# Second-order perturbation theory made rigorous with dressed annihilators: one C–N σ bond and one lone pair of azete

Azete (C₃H₃N, SMILES C1=CN=C1, with its heavy atoms numbered from the left). Bond lengths in Å: N–C4 1.27. We keep 4 electrons in 3 localized RHF/6-31G orbitals, and freeze the other 24. Filled in the mean field: 1 = sp(N), 2 = σ(N–C4). Empty: 3 = σ*(N–C4).

H = Σ h_pq E_pq + ½ Σ (pq|rs) (E_pq E_rs − δ_qr E_ps), where E_pq = a†_p↑ a_q↑ + a†_p↓ a_q↓. It is defined by these rounded integrals, in units of 10 millihartree, with h_pq = h_qp and (pq|rs) = (qp|rs) = (rs|pq). Any others are zero.
h11 = −234, h22 = −287, h33 = −144, h12 = −17, h13 = −5, h23 = −30
(11|11) = 77, (11|22) = 51, (11|33) = 51, (22|22) = 82, (22|33) = 72, (33|33) = 69
(12|12) = 2, (13|13) = 4, (23|23) = 17
(11|12) = 3, (11|13) = −3, (11|23) = 13, (22|12) = −1, (22|13) = 5, (22|23) = 5, (33|12) = −1, (33|13) = 4, (33|23) = 3
(12|13) = 1, (12|23) = 3, (13|23) = −2

Proved bounds are rounded outwards, and the gaps between them come from the printed numbers. Means, estimates and other approximate numbers below are rounded one at a time, so a list of them can miss its exact total in the last digit, and one that shows as zero may just be small.

The aim is to bound the lowest energy E of 4 electrons from below. The plan, which follows Hastings, is to square operators that annihilate the ground state to first order in the repulsion. Write E12 for E_pq with p = 1 and q = 2, n1 = E11, T12 = E12 + E21, a1 = a_1↑ and |A|² = A†A.

## Normal order about the mean field

The mean-field determinant Φ = |220⟩ has the energy −683, which is worked out below. Let i and j run over its filled orbitals and a and b over its empty ones, and count holes and excited electrons by x1 = 2 − n1, x2 = 2 − n2 and x3 = n3. Then
H = −683 + F + V + V† + W,
where V = ½ Σ (ia|jb) E_ai E_bj excites two electrons:
V = 2 E31² − 2 E31E32 + 8.5 E32²
W is the rest of the repulsion, written with operators X_pq (p ≤ q) that give zero on Φ: the de-excitations E_ia, the T_ij and T_ab, and δn_p, which is n_p less its value in Φ. It is Σ (pq|rs) X_pq† X_rs, with a factor ½ on each term in which neither X is a de-excitation. That leaves a one-electron operator F. It is the Fock operator, measured from Φ,
57 x1 + 105 x2 + 81 x3 − 15 T12 − T13
less the self-repulsion that W gives to a single hole or excited electron, which is ½ Σ_k (ik|kj) or ½ Σ_c (ac|cb), summed over the orbitals on its own side:
F = 17.5 x1 + 63 x2 + 46.5 x3 − 14 T12 − T13

## A trial state

H is small enough to diagonalize numerically, so we use the ground state and its energy to choose a short trial state, allowing up to seven configurations and 26 determinants in all. For an upper bound, mix these configurations, where |↑↓2⟩ means a†_1↑ a†_2↓ a†_3↑ a†_3↓ acting on the vacuum, and so on:
φ1 = |220⟩
φ2 = |202⟩
φ3 = |↑↓2⟩ − |↓↑2⟩
φ4 = |022⟩
The determinant |220⟩ has the energy −2·234 − 2·287 + 77 + 82 + 4·51 − 2·2 = −683. By the Slater–Condon rules, the lower triangle of ⟨φi|H + 683|φj⟩ is
φ1: 0
φ2: 17, 269
φ3: 4, −28, 442
φ4: 4, 2, −36, 226
Take ψ = 200 φ1 − 13 φ2 − 3 φ3 − 4 φ4. Then ⟨ψ|H + 683|ψ⟩ = −49385 and ⟨ψ|ψ⟩ = 40203, so E ≤ −683 − 49385/40203 ≤ −684.22.

For comparison, second-order perturbation theory lowers the energy by Σ (ia|jb)(2 (ia|jb) − (ib|ja))/(ε_a + ε_b − ε_i − ε_j). With the diagonal of the Fock matrix as ε, and one term for each set of orbitals, that is 16/276 + 8/324 + 289/372 ≈ 0.86. It is an estimate, and not a bound in either direction.

## Dropping the rest of the repulsion

W gives zero on Φ, so dropping it costs nothing at first order. But it has to be nonnegative, and the factor ½, or the rounding of the integrals, can spoil that. Add a little of some |X|², and pay for that out of F, using |E_ia|² ≤ x_i + x_a, δn_p² ≤ 2 x_p, and T_pq² ≤ 2 x_p + 2 x_q for two filled or two empty orbitals. Where W has some to spare, it can give to F instead, because an integer q has q² ≥ ±q. We tune these amounts numerically for the best bound, together with the weights of the squares in the next section.

Since the δn add up to zero, δn3 can be eliminated, and an exact Cholesky factorization of the coefficients then shows that
W + 0.8 T12² + 0.5|E13|² − δn1² − 1.3 δn2² − 0.8 δn3² − (δn2 + δn3)² ≥ 0.
Use (δn2 + δn3)² ≥ −x2 + x3. The terms after W are at most 1.1 x1 + 1.3 x2 − 1.3 x3, which comes out of F.

## Dressing the annihilators

To first order the ground state is (1 − ½ Σ t_iajb E_ai E_bj) Φ, for some amplitudes t. To that order it is annihilated by a_a + θ_a and by a_i† + θ_i, where
θ_a = Σ t_iajb a_i E_bj (summed over i, j, b) and θ_i = −Σ t_iajb a_a† E_bj (summed over a, j, b).
Square each of these with a weight w_p, and add its partner w_p |θ_p†|², and the same for spin down. The squares contain w_p x_p, which comes out of F. Their cross terms add up to exactly V + V† if
t_iajb = (ia|jb)/(w_i + w_a + w_j + w_b).
What remains is the anticommutator w_p (θ†θ + θθ†), in which the partner has cancelled the terms with six fermion operators. To bound it, expand θ = Σ c_m m, where each m is a different product of three operators that create holes or excited electrons. Each m†m + mm† is at most 1. If m and m′ have no factor in common, m† anticommutes with m′. If they share one or two factors, their cross terms are at most ½ |c c′| or |c c′| times the number of holes and excited electrons in the spin orbitals that they don't share.

The constants add up to the second-order formula with w_a in place of ε_a and −w_i in place of ε_i, so the weights should be as large as F allows. Its coefficients of x, after paying for W, are (16.4, 61.7, 47.8). There are as many holes as excited electrons, so a chemical potential can move any amount from one side to the other. Only the sums w_i + w_a matter, and the tightest limit is about w1 + w3 ≤ 64.2. It can be worth exceeding a limit, but then the leftover one-electron operator goes negative, and that is paid for below. To avoid that, some must also be kept back for the cross terms, and a term b T_pq between two filled or two empty orbitals needs the amounts kept back from them to have a product of about b² or more. We alternate between tuning and adjusting what is kept back for the cross terms, and stop after three adjustments. Tuning the weights numerically, together with the changes to W, gives
w1 = 15, w2 = 82, w3 = 15
The second-order formula then gives 16/60 + 8/127 + 289/194 ≈ 1.82.
With Σ for the sum over the two spins, and rounding up,
θ1 = −(4/60) a3†E31 + (2/127) a3†E32
15 Σ (θ1†θ1 + θ1θ1†) ≤ 0.15 + 0.02 x1 + 0.02 x2
θ2 = (2/127) a3†E31 − (17/194) a3†E32
82 Σ (θ2†θ2 + θ2θ2†) ≤ 1.3 + 0.12 x1 + 0.12 x2
θ3 = (4/60) a1E31 − (2/127) a1E32 − (2/127) a2E31 + (17/194) a2E32
15 Σ (θ3†θ3 + θ3θ3†) ≤ 0.38 + 0.17 x1 + 0.17 x2

Subtracting all this leaves the one-electron operator
1.09 x1 − 20.61 x2 + 32.8 x3 − 14 T12 − T13
It is zero in Φ. Filling the lowest eigenvectors of its matrix, with their eigenvalues bounded in exact arithmetic, shows that it is never below −0.12. Hence
E ≥ −683 − 0.15 − 1.3 − 0.38 − 0.12 = −684.95

The lower bound is at most 0.73 below the upper bound. Evaluating each nonnegative part in ψ shows where that slack lies.

| part | slack |
| --- | --- |
| the squares of the dressed operators | 0.23 |
| their partners | 0.01 |
| the bounds on the anticommutators | 0.01 |
| the dropped W, and the bounds on the terms added to it | 0.27 |
| the leftover one-electron operator | 0.20 |
| rounding of the total and of the rows above | 0.01 |

We also tried keeping parts of |E13|² and |E23|² back from W and dressing them too, but that raised the bound by only about 0.05, so we stay with the simpler proof. For such a try we roughly estimate each de-excitation's gain, and take up to four, in the order of their orbitals, from those whose estimates are over 8% of the largest.

## Result

So −684.95 ≤ E ≤ −684.22 is proved for this Hamiltonian. The window is 0.73 wide (about 7.3 millihartree), against the 1.22 by which the upper bound lies below the mean-field determinant. Diagonalizing in floating point gives E ≈ −684.25, which isn't part of the proof.

# The same method for one C–N σ bond and one lone pair of azete with its N–C4 bond stretched to 1.70 Å

Azete (C₃H₃N, SMILES C1=CN=C1, with its heavy atoms numbered from the left), with its N–C4 bond stretched from 1.27 to 1.70 Å. We keep 4 electrons in 3 localized RHF/6-31G orbitals, and freeze the other 24. Filled in the mean field: 1 = sp(N), 2 = σ(N–C4). Empty: 3 = σ*(N–C4).

H = Σ h_pq E_pq + ½ Σ (pq|rs) (E_pq E_rs − δ_qr E_ps), where E_pq = a†_p↑ a_q↑ + a†_p↓ a_q↓. It is defined by these rounded integrals, in units of 10 millihartree, with h_pq = h_qp and (pq|rs) = (qp|rs) = (rs|pq). Any others are zero.
h11 = −228, h22 = −213, h33 = −155, h12 = −17, h13 = −6, h23 = −33
(11|11) = 77, (11|22) = 47, (11|33) = 48, (22|22) = 61, (22|33) = 58, (33|33) = 60
(12|12) = 3, (13|13) = 4, (23|23) = 18
(11|12) = 1, (11|13) = −1, (11|23) = 17, (22|12) = 4, (22|13) = 4, (22|23) = 3, (33|12) = 2, (33|13) = 3, (33|23) = 1
(12|13) = 4, (12|23) = 1, (13|23) = −1

The aim is to bound the lowest energy E of 4 electrons from below.

## Normal order about the mean field

The mean-field determinant Φ = |220⟩ has the energy −562, which is worked out below. Let i and j run over its filled orbitals and a and b over its empty ones, and count holes and excited electrons by x1 = 2 − n1, x2 = 2 − n2 and x3 = n3. Then
H = −562 + F + V + V† + W,
where V = ½ Σ (ia|jb) E_ai E_bj excites two electrons:
V = 2 E31² − E31E32 + 9 E32²
W is the rest of the repulsion, written with operators X_pq (p ≤ q) that give zero on Φ: the de-excitations E_ia, the T_ij and T_ab, and δn_p, which is n_p less its value in Φ. That leaves a one-electron operator F. It is the Fock operator, measured from Φ,
60 x1 + 61 x2 + 35 x3 − 12 T12
less the self-repulsion that W gives to a single hole or excited electron, which is ½ Σ_k (ik|kj) or ½ Σ_c (ac|cb), summed over the orbitals on its own side:
F = 20 x1 + 29 x2 + 5 x3 − 9.5 T12

## A trial state

H is small enough to diagonalize numerically, so we use the ground state and its energy to choose a short trial state, allowing up to seven configurations and 26 determinants in all. For an upper bound, mix these configurations, where |↑↓2⟩ means a†_1↑ a†_2↓ a†_3↑ a†_3↓ acting on the vacuum, and so on:
φ1 = |220⟩
φ2 = |202⟩
φ3 = |↑↓2⟩ − |↓↑2⟩
φ4 = |022⟩
The determinant |220⟩ has the energy −2·228 − 2·213 + 77 + 61 + 4·47 − 2·3 = −562. By the Slater–Condon rules, the lower triangle of ⟨φi|H + 562|φj⟩ is
φ1: 0
φ2: 18, 117
φ3: 2, −22, 222
φ4: 4, 3, −16, 143
Take ψ = 100 φ1 − 15 φ2 − 3 φ3 − 3 φ4. Then ⟨ψ|H + 562|ψ⟩ = −29988 and ⟨ψ|ψ⟩ = 10252, so E ≤ −562 − 29988/10252 ≤ −564.92.

For comparison, second-order perturbation theory lowers the energy by Σ (ia|jb)(2 (ia|jb) − (ib|ja))/(ε_a + ε_b − ε_i − ε_j). With the diagonal of the Fock matrix as ε, and one term for each set of orbitals, that is 16/190 + 2/191 + 324/192 ≈ 1.78.

## Dropping the rest of the repulsion

W gives zero on Φ, so dropping it costs nothing at first order. But it has to be nonnegative, and the factor ½, or the rounding of the integrals, can spoil that. Here T12² has the coefficient 1.5, |E13|² has 4 and each of their cross terms 4, whose square is more than the product. Add a little of some |X|², and pay for that out of F, using |E_ia|² ≤ x_i + x_a, δn_p² ≤ 2 x_p, and T_pq² ≤ 2 x_p + 2 x_q for two filled or two empty orbitals. Where W has some to spare, it can give to F instead, because an integer q has q² ≥ ±q.

Since the δn add up to zero, δn3 can be eliminated, and an exact Cholesky factorization of the coefficients then shows that
W + 1.9 T12² + 1.9|E13|² − 0.9 δn1² − 1.3 δn2² − 0.9(δn2 + δn3)² ≥ 0.
Use (δn2 + δn3)² ≥ −x2 + x3. The terms after W are at most 4.8 x1 + 3.4 x2 + x3, which comes out of F.

## Dressing the annihilators

The constants add up to the second-order formula with w_a in place of ε_a and −w_i in place of ε_i, so the weights should be as large as F allows. Its coefficients of x, after paying for W, are (15.2, 25.6, 4). Only the sums w_i + w_a matter, and the tightest limit is about w1 + w3 ≤ 19.2. It can be worth exceeding a limit, but then the leftover one-electron operator goes negative, and that is paid for below. Tuning the weights numerically, together with the changes to W, gives
w1 = 3, w2 = 18, w3 = 3
The second-order formula then gives 16/12 + 2/27 + 324/42 ≈ 9.12.
With Σ for the sum over the two spins, and rounding up,
θ1 = −(4/12) a3†E31 + (1/27) a3†E32
3 Σ (θ1†θ1 + θ1θ1†) ≤ 0.68 + 0.04 x1 + 0.04 x2
θ2 = (1/27) a3†E31 − (18/42) a3†E32
18 Σ (θ2†θ2 + θ2θ2†) ≤ 6.67 + 0.29 x1 + 0.29 x2
θ3 = (4/12) a1E31 − (1/27) a1E32 − (1/27) a2E31 + (18/42) a2E32
3 Σ (θ3†θ3 + θ3θ3†) ≤ 1.79 + 0.61 x1 + 0.61 x2

Subtracting all this leaves the one-electron operator
11.26 x1 + 6.66 x2 + x3 − 9.5 T12
It is zero in Φ. Filling the lowest eigenvectors of its matrix, with their eigenvalues bounded in exact arithmetic, shows that it is never below 0. Hence
E ≥ −562 − 0.68 − 6.67 − 1.79 = −571.14

The lower bound is at most 6.22 below the upper bound.

| part | slack |
| --- | --- |
| the squares of the dressed operators | 4.26 |
| their partners | 0.19 |
| the bounds on the anticommutators | 0.10 |
| the dropped W, and the bounds on the terms added to it | 1.47 |
| the leftover one-electron operator | 0.19 |
| rounding of the total and of the rows above | 0.01 |

We also tried keeping parts of |E13|² and |E23|² back from W and dressing them too, but that raised the bound by only about 0.48, so we stay with the simpler proof.

## Result

So −571.14 ≤ E ≤ −564.92 is proved for this Hamiltonian. The window is 6.22 wide (about 62 millihartree), against the 2.92 by which the upper bound lies below the mean-field determinant. Diagonalizing in floating point gives E ≈ −564.95, which isn't part of the proof.

# The same method for one C–Se σ bond and two lone pairs of selenoformaldehyde

Selenoformaldehyde (CH₂Se, SMILES C=[Se]). Bond lengths in Å: C–Se 1.74. We keep 6 electrons in 4 localized RHF/def2-SVP orbitals, and freeze the other 36. Filled in the mean field: 1 = σ(C–Se), 2 = s(Se), 3 = p(Se). Empty: 4 = σ*(C–Se).

H = Σ h_pq E_pq + ½ Σ (pq|rs) (E_pq E_rs − δ_qr E_ps), where E_pq = a†_p↑ a_q↑ + a†_p↓ a_q↓. It is defined by these rounded integrals, in units of 5 millihartree, with h_pq = h_qp and (pq|rs) = (qp|rs) = (rs|pq). Any others are zero.
h11 = −562, h22 = −526, h33 = −445, h44 = −380, h12 = −44, h14 = 24, h24 = 24
(11|11) = 130, (11|22) = 67, (11|33) = 73, (11|44) = 104, (22|22) = 102, (22|33) = 84, (22|44) = 73, (33|33) = 85, (33|44) = 71, (44|44) = 95
(12|12) = 3, (13|13) = 4, (14|14) = 23, (23|23) = 17, (24|24) = 10, (34|34) = 4
(11|12) = 5, (11|14) = 15, (11|24) = −15, (22|12) = −1, (22|14) = −14, (22|24) = 6, (33|12) = 3, (33|14) = −10, (33|24) = −3, (44|12) = 2, (44|14) = 10, (44|24) = −8
(12|14) = −3, (12|24) = −4, (13|23) = 4, (13|34) = −4, (14|24) = −3, (23|34) = −4

The aim is to bound the lowest energy E of 6 electrons from below.

## Normal order about the mean field

The mean-field determinant Φ = |2220⟩ has the energy −1901, which is worked out below. Let i and j run over its filled orbitals and a and b over its empty ones, and count holes and excited electrons by x1 = 2 − n1, x2 = 2 − n2, x3 = 2 − n3 and x4 = n4. Then
H = −1901 + F + V + V† + W,
where V = ½ Σ (ia|jb) E_ai E_bj excites two electrons:
V = 11.5 E41² − 3 E41E42 + 5 E42² + 2 E43²
W is the rest of the repulsion, written with operators X_pq (p ≤ q) that give zero on Φ: the de-excitations E_ia, the T_ij and T_ab, and δn_p, which is n_p less its value in Φ. That leaves a one-electron operator F. It is the Fock operator, measured from Φ,
159 x1 + 142 x2 + 67 x3 + 79 x4 − 38 T12 − T14 + T24
less the self-repulsion that W gives to a single hole or excited electron, which is ½ Σ_k (ik|kj) or ½ Σ_c (ac|cb), summed over the orbitals on its own side:
F = 90.5 x1 + 81 x2 + 14 x3 + 31.5 x4 − 34 T12 − T14 + T24

## A trial state

H is small enough to diagonalize numerically, so we use the ground state and its energy to choose a short trial state, allowing up to seven configurations and 26 determinants in all. For an upper bound, mix these configurations, where |↑↓22⟩ means a†_1↑ a†_2↓ a†_3↑ a†_3↓ a†_4↑ a†_4↓ acting on the vacuum, and so on:
φ1 = |2220⟩
φ2 = |0222⟩
φ3 = |2022⟩
φ4 = |↑↓22⟩ − |↓↑22⟩
The determinant |2220⟩ has the energy −2·562 − 2·526 − 2·445 + 130 + 102 + 85 + 4·67 + 4·73 + 4·84 − 2·3 − 2·4 − 2·17 = −1901. By the Slater–Condon rules, the lower triangle of ⟨φi|H + 1901|φj⟩ is
φ1: 0
φ2: 23, 331
φ3: 10, 3, 367
φ4: 6, −72, −60, 606
Take ψ = 100 φ1 − 7 φ2 − 3 φ3 − 2 φ4. Then ⟨ψ|H + 1901|ψ⟩ = −21264 and ⟨ψ|ψ⟩ = 10066, so E ≤ −1901 − 21264/10066 ≤ −1903.11.

For comparison, second-order perturbation theory lowers the energy by Σ (ia|jb)(2 (ia|jb) − (ib|ja))/(ε_a + ε_b − ε_i − ε_j). With the diagonal of the Fock matrix as ε, and one term for each set of orbitals, that is 529/476 + 18/459 + 100/442 + 16/292 ≈ 1.43.

## Dropping the rest of the repulsion

W gives zero on Φ, so dropping it costs nothing at first order. But it has to be nonnegative, and the factor ½, or the rounding of the integrals, can spoil that. Here T13² has the coefficient 2, |E34|² has 4 and each of their cross terms −4, whose square is more than the product. Add a little of some |X|², and pay for that out of F, using |E_ia|² ≤ x_i + x_a, δn_p² ≤ 2 x_p, and T_pq² ≤ 2 x_p + 2 x_q for two filled or two empty orbitals. Where W has some to spare, it can give to F instead, because an integer q has q² ≥ ±q.

Since the δn add up to zero, δn4 can be eliminated, and an exact Cholesky factorization of the coefficients then shows that
W + 12 δn2² + 5.9 δn3² + 0.6 T12² + 1.5 T13² + 5|E14|² + 2.3|E24|² + 1.1|E34|² − 1.1 δn1² − 1.9 δn4² ≥ 0.
The terms after W are at most 8.1 x1 + 27.5 x2 + 15.9 x3 + 6.5 x4, which comes out of F.

## Dressing the annihilators

The constants add up to the second-order formula with w_a in place of ε_a and −w_i in place of ε_i, so the weights should be as large as F allows. Its coefficients of x, after paying for W, are (82.4, 53.5, −1.9, 25). Only the sums w_i + w_a matter, and the tightest limit is about w3 + w4 ≤ 23.1. It can be worth exceeding a limit, but then the leftover one-electron operator goes negative, and that is paid for below. Tuning the weights numerically, together with the changes to W, gives
w1 = 58, w2 = 22, w3 = 11, w4 = 11
The second-order formula then gives 529/138 + 18/102 + 100/66 + 16/44 ≈ 5.89.
With Σ for the sum over the two spins, and rounding up,
θ1 = −(23/138) a4†E41 + (3/102) a4†E42
58 Σ (θ1†θ1 + θ1θ1†) ≤ 3.33 + 0.29 x1 + 0.29 x2
θ2 = (3/102) a4†E41 − (10/66) a4†E42
22 Σ (θ2†θ2 + θ2θ2†) ≤ 1.05 + 0.1 x1 + 0.1 x2
θ3 = −(4/44) a4†E43
11 Σ (θ3†θ3 + θ3θ3†) ≤ 0.19
θ4 = (23/138) a1E41 − (3/102) a1E42 − (3/102) a2E41 + (10/66) a2E42 + (4/44) a3E43
11 Σ (θ4†θ4 + θ4θ4†) ≤ 1.34 + 0.69 x1 + 0.68 x2 + 0.38 x3

Subtracting all this leaves the one-electron operator
23.32 x1 + 30.43 x2 − 13.28 x3 + 14 x4 − 34 T12 − T14 + T24
It is zero in Φ. Filling the lowest eigenvectors of its matrix, with their eigenvalues bounded in exact arithmetic, shows that it is never below −0.58. Hence
E ≥ −1901 − 3.33 − 1.05 − 0.19 − 1.34 − 0.58 = −1907.49

The lower bound is at most 4.38 below the upper bound.

| part | slack |
| --- | --- |
| the squares of the dressed operators | 2.63 |
| their partners | 0.03 |
| the bounds on the anticommutators | 0.05 |
| the dropped W, and the bounds on the terms added to it | 0.86 |
| the leftover one-electron operator | 0.82 |
| rounding of the total and of the rows above | −0.01 |

We also tried keeping parts of |E14|² and |E24|² back from W and dressing them too, but tuning showed that little or nothing is worth keeping, so we stay with the simpler proof.

## Result

So −1907.49 ≤ E ≤ −1903.11 is proved for this Hamiltonian. The window is 4.38 wide (about 22 millihartree), against the 2.11 by which the upper bound lies below the mean-field determinant. Diagonalizing in floating point gives E ≈ −1903.21, which isn't part of the proof.

# The same method for two B–C σ bonds and one empty orbital of borole

Borole (C₄H₅B, SMILES B1C=CC=C1, with its heavy atoms numbered from the left). Bond lengths in Å: B–C2, B–C5 1.58. We keep 4 electrons in 5 localized RHF/6-31G orbitals, and freeze the other 30. Filled in the mean field: 1 = σ(B–C2), 2 = σ(B–C5). Empty: 3 = p(B), 4 = σ*(B–C2), 5 = σ*(B–C5).

H = Σ h_pq E_pq + ½ Σ (pq|rs) (E_pq E_rs − δ_qr E_ps), where E_pq = a†_p↑ a_q↑ + a†_p↓ a_q↓. It is defined by these rounded integrals, in units of 10 millihartree, with h_pq = h_qp and (pq|rs) = (qp|rs) = (rs|pq). Any others are zero.
h11 = −197, h22 = −197, h33 = −137, h44 = −108, h55 = −108, h12 = −12, h14 = −6, h15 = −5, h24 = −5, h25 = −6, h45 = −1
(11|11) = 66, (11|22) = 34, (11|33) = 40, (11|44) = 58, (11|55) = 36, (22|22) = 66, (22|33) = 40, (22|44) = 36, (22|55) = 58, (33|33) = 48, (33|44) = 42, (33|55) = 42, (44|44) = 56, (44|55) = 39, (55|55) = 56
(12|12) = 1, (13|13) = 2, (14|14) = 13, (15|15) = 1, (23|23) = 2, (24|24) = 1, (25|25) = 13, (34|34) = 3, (35|35) = 3, (45|45) = 2
(11|12) = 1, (11|14) = −5, (11|24) = 3, (11|25) = 6, (11|45) = 2, (22|12) = 1, (22|14) = 6, (22|15) = 3, (22|25) = −5, (22|45) = 2, (33|12) = 1, (33|14) = 7, (33|15) = 1, (33|24) = 1, (33|25) = 7, (44|12) = 1, (44|14) = −3, (44|24) = 2, (44|25) = 7, (44|45) = 1, (55|12) = 1, (55|14) = 7, (55|15) = 2, (55|25) = −3, (55|45) = 1
(12|14) = 1, (12|15) = 1, (12|24) = 1, (12|25) = 1, (12|45) = 1, (13|23) = 1, (13|34) = 3, (13|35) = 1, (14|15) = 1, (14|25) = 2, (14|45) = −1, (15|24) = 1, (15|45) = 2, (23|34) = 1, (23|35) = 3, (24|25) = 1, (24|45) = 2, (25|45) = −1, (34|35) = 2

The aim is to bound the lowest energy E of 4 electrons from below.

## Normal order about the mean field

The mean-field determinant Φ = |22000⟩ has the energy −522, which is worked out below. Let i and j run over its filled orbitals and a and b over its empty ones, and count holes and excited electrons by x1 = 2 − n1, x2 = 2 − n2, x3 = n3, x4 = n4 and x5 = n5. Then
H = −522 + F + V + V† + W,
where V = ½ Σ (ia|jb) E_ai E_bj excites two electrons:
V = E31² + E31E32 + 6.5 E41² + E41E51 + 2 E41E52 + 0.5 E51² + E51E42 + E32² + 0.5 E42² + E42E52 + 6.5 E52²
W is the rest of the repulsion, written with operators X_pq (p ≤ q) that give zero on Φ: the de-excitations E_ia, the T_ij and T_ab, and δn_p, which is n_p less its value in Φ. That leaves a one-electron operator F. It is the Fock operator, measured from Φ,
64 x1 + 64 x2 + 19 x3 + 66 x4 + 66 x5 − 10 T12 + 5 T45
less the self-repulsion that W gives to a single hole or excited electron, which is ½ Σ_k (ik|kj) or ½ Σ_c (ac|cb), summed over the orbitals on its own side:
F = 30.5 x1 + 30.5 x2 − 8 x3 + 35.5 x4 + 35.5 x5 − 9 T12 + 3 T45

## A trial state

H is small enough to diagonalize numerically, so we use the ground state and its energy to choose a short trial state, allowing up to seven configurations and 26 determinants in all. For an upper bound, mix these configurations, where |↑↓020⟩ means a†_1↑ a†_2↓ a†_4↑ a†_4↓ acting on the vacuum, and so on:
φ1 = |22000⟩
φ2 = |20002⟩ + |02020⟩
φ3 = |↑↓0↑↓⟩ − |↑↓0↓↑⟩ − |↓↑0↑↓⟩ + |↓↑0↓↑⟩
φ4 = |20200⟩ + |02200⟩
φ5 = |↑↓020⟩ − |↓↑020⟩ + |↑↓002⟩ − |↓↑002⟩
The determinant |22000⟩ has the energy −2·197 − 2·197 + 66 + 66 + 4·34 − 2·1 = −522. By the Slater–Condon rules, the lower triangle of ⟨φi|H + 522|φj⟩ is
φ1: 0
φ2: 26, 352
φ3: −6, 0, 648
φ4: 4, 6, 0, 250
φ5: 0, −36, 24, 0, 716
Take ψ = 200 φ1 − 15 φ2 + 2 φ3 − 3 φ4 − φ5. Then ⟨ψ|H + 522|ψ⟩ = −81478 and ⟨ψ|ψ⟩ = 40488, so E ≤ −522 − 81478/40488 ≤ −524.01.

For comparison, second-order perturbation theory lowers the energy by Σ (ia|jb)(2 (ia|jb) − (ib|ja))/(ε_a + ε_b − ε_i − ε_j). With the diagonal of the Fock matrix as ε, and one term for each set of orbitals, that is 4/166 + 2/166 + 169/260 + 2/260 + 12/260 + 1/260 + 4/166 + 1/260 + 2/260 + 169/260 ≈ 1.43.

## Dropping the rest of the repulsion

W gives zero on Φ, so dropping it costs nothing at first order. But it has to be nonnegative, and the factor ½, or the rounding of the integrals, can spoil that. Here |E13|² has the coefficient 2, T34² has 1.5 and each of their cross terms 3, whose square is more than the product. Add a little of some |X|², and pay for that out of F, using |E_ia|² ≤ x_i + x_a, δn_p² ≤ 2 x_p, and T_pq² ≤ 2 x_p + 2 x_q for two filled or two empty orbitals. Where W has some to spare, it can give to F instead, because an integer q has q² ≥ ±q.

Since the δn add up to zero, δn5 can be eliminated, and an exact Cholesky factorization of the coefficients then shows that
W + 1.4 δn4² + 1.4 δn5² + 0.3 T12² + 1.4|E13|² + 2|E15|² + 1.4|E23|² + 2|E24|² + 1.2 T34² + 1.2 T35² + 2.7 T45² − 2.3 δn1² − 2.3 δn2² − 0.7 δn3² ≥ 0.
The terms after W are at most 1.7 x1 + 1.7 x2 + 6.9 x3 + 12.6 x4 + 12.6 x5, which comes out of F.

## Dressing the annihilators

The constants add up to the second-order formula with w_a in place of ε_a and −w_i in place of ε_i, so the weights should be as large as F allows. Its coefficients of x, after paying for W, are (28.8, 28.8, −14.9, 22.9, 22.9). Only the sums w_i + w_a matter, and the tightest limit is about w1 + w3 ≤ 13.9. It can be worth exceeding a limit, but then the leftover one-electron operator goes negative, and that is paid for below. Tuning the weights numerically, together with the changes to W, gives
w1 = 1.6, w2 = 1.6, w3 = 1.6, w4 = 36, w5 = 36
The second-order formula then gives 4/6.4 + 2/6.4 + 169/75.2 + 2/75.2 + 12/75.2 + 1/75.2 + 4/6.4 + 1/75.2 + 2/75.2 + 169/75.2 ≈ 6.30.
With Σ for the sum over the two spins, and rounding up,
θ1 = −(2/6.4) a3†E31 − (1/6.4) a3†E32 − (13/75.2) a4†E41 − (1/75.2) a4†E51 − (2/75.2) a4†E52 − (1/75.2) a5†E41 − (1/75.2) a5†E51 − (1/75.2) a5†E42
1.6 Σ (θ1†θ1 + θ1θ1†) ≤ 0.5 + 0.09 x1 + 0.09 x2 + 0.12 x3 + 0.12 x4 + 0.04 x5
θ2 = −(1/6.4) a3†E31 − (2/6.4) a3†E32 − (1/75.2) a4†E51 − (1/75.2) a4†E42 − (1/75.2) a4†E52 − (2/75.2) a5†E41 − (1/75.2) a5†E42 − (13/75.2) a5†E52
1.6 Σ (θ2†θ2 + θ2θ2†) ≤ 0.5 + 0.09 x1 + 0.09 x2 + 0.12 x3 + 0.04 x4 + 0.12 x5
θ3 = (2/6.4) a1E31 + (1/6.4) a1E32 + (1/6.4) a2E31 + (2/6.4) a2E32
1.6 Σ (θ3†θ3 + θ3θ3†) ≤ 0.79 + 0.51 x1 + 0.51 x2
θ4 = (13/75.2) a1E41 + (1/75.2) a1E51 + (2/75.2) a1E52 + (1/75.2) a2E51 + (1/75.2) a2E42 + (1/75.2) a2E52
36 Σ (θ4†θ4 + θ4θ4†) ≤ 2.27 + 0.34 x1 + 0.34 x2 + 0.27 x4 + 0.3 x5
θ5 = (1/75.2) a1E41 + (1/75.2) a1E51 + (1/75.2) a1E42 + (2/75.2) a2E41 + (1/75.2) a2E42 + (13/75.2) a2E52
36 Σ (θ5†θ5 + θ5θ5†) ≤ 2.27 + 0.34 x1 + 0.34 x2 + 0.3 x4 + 0.27 x5

Subtracting all this leaves the one-electron operator
25.83 x1 + 25.83 x2 − 16.74 x3 − 13.83 x4 − 13.83 x5 − 9 T12 + 3 T45
It is zero in Φ. Filling the lowest eigenvectors of its matrix, with their eigenvalues bounded in exact arithmetic, shows that it is never below 0. Hence
E ≥ −522 − 0.5 − 0.5 − 0.79 − 2.27 − 2.27 = −528.33

The lower bound is at most 4.32 below the upper bound.

| part | slack |
| --- | --- |
| the squares of the dressed operators | 3.04 |
| their partners | 0.03 |
| the bounds on the anticommutators | 0.09 |
| the dropped W, and the bounds on the terms added to it | 0.89 |
| the leftover one-electron operator | 0.26 |
| rounding of the total and of the rows above | 0.01 |

We also tried keeping parts of |E13|², |E14|², |E23|² and |E25|² back from W and dressing them too, but tuning showed that little or nothing is worth keeping, so we stay with the simpler proof.

## Result

So −528.33 ≤ E ≤ −524.01 is proved for this Hamiltonian. The window is 4.32 wide (about 43 millihartree), against the 2.01 by which the upper bound lies below the mean-field determinant. Diagonalizing in floating point gives E ≈ −524.06, which isn't part of the proof.